An electron in a nanocrystal of tetrahedral symmetry with 16 facets

In nm, the crystal is cut out by x + y − z ≤ 5 and 2x + y + z ≤ 8, with their images under permutations of x, y and z and changes of two signs. Bound the lowest eigenvalue λ of the continuum −∇² with hard walls, and the confinement energy 38.1λ/m meV for an effective mass of m = 0.2 electron masses.

Bounds are rounded outwards (lower ones down, upper ones up). Gaps, percentages and energies in meV come from the printed bounds.

facet | copies | corners | area | distance from (0, 0, 0) | copies×area/distance
x + y − z = 5 | 4 | (13/5, −1/5, −13/5), (1/2, 1/2, −4), (−1/5, 13/5, −13/5), (1/2, 4, −1/2), (13/5, 13/5, 1/5), (4, 1/2, −1/2) | 49√3/5 | 5√3/3 | 588/25
2x + y + z = 8 | 12 | (4, −1/2, 1/2), (4, 1/2, −1/2), (13/5, 13/5, 1/5), (2, 2, 2), (13/5, 1/5, 13/5) | 31√6/10 | 4√6/3 | 279/10

The volume is 196/3 + 496/5 = 2468/15, and a ball of that volume has a lower level (Faber–Krahn), so λ ≥ 0.8541. A trial state that is constant on scaled copies of the surface gives λ ≤ π²Σ(area/distance)/(3×volume) ≈ π²×51.420/(3×164.53), at most 1.029.

The section at height z or −z has the area S = 42 − 18z² for 0 ≤ z ≤ 1/5, 127/3 − 10z/3 − 29z²/3 for 1/5 ≤ z ≤ 1/2, 45 − 14z + z² for 1/2 ≤ z ≤ 2, 71/3 + 22z/3 − 13z²/3 for 2 ≤ z ≤ 13/5 and 80 − 36z + 4z² for 13/5 ≤ z ≤ 4. By Faber–Krahn in the plane it costs at least V = (2.4048255…)²π/S, so the lowest level of −f″ + Vf is a lower bound. With each slab's least V, integrate −f″ + Vf = 0.771f downwards from f(4) = 0:

down to z | largest S | V ≥ | −f′/f
3.75 | 1.250 | 14.5 | 5.08
3.5 | 3.000 | 6.05 | 2.92
3.25 | 5.250 | 3.46 | 2.10
3 | 8.000 | 2.27 | 1.63
2.75 | 11.25 | 1.61 | 1.31
2.5 | 14.92 | 1.21 | 1.07
2.25 | 18.23 | 0.996 | 0.891
2 | 21.00 | 0.865 | 0.748
1.75 | 23.56 | 0.771 | 0.630
1.5 | 26.25 | 0.692 | 0.527
1.25 | 29.06 | 0.625 | 0.433
1 | 32.00 | 0.567 | 0.345
0.75 | 35.06 | 0.518 | 0.259
0.5 | 38.25 | 0.474 | 0.173
0.25 | 40.90 | 0.444 | 0.087
0 | 42.00 | 0.432 | 0.0012

With no node and f still growing at the middle, λ ≥ 0.771. Among states even under x ↔ y and x ↔ −y, Liu's Crouzeix–Raviart bound (11136 faces) puts the first two levels above 0.834 and 1.56. Given the second, Lehmann–Goerisch turns each Ritz upper bound into a lower one, here with polynomials on 72 tetrahedra:

degree | functions | lower | upper | gap/upper | time
2 | 91 | 0.875 | 0.919 | 4.8% | 20 ms
3 | 312 | 0.8990 | 0.9006 | 0.18% | 30 ms
4 | 746 | 0.89981 | 0.90011 | 0.033% | 80 ms
6 | 2541 | 0.899978 | 0.900013 | 0.0039% | 0.5 s

With 0.899978 ≤ λ ≤ 0.900013, the energy is 171.445 to 171.453 meV, of which Faber–Krahn proves 95% and the slices 86%. The lowest level that is odd under x ↔ y lies in [1.8209, 1.8224], by the same method, so it is 175.42 to 175.73 meV higher.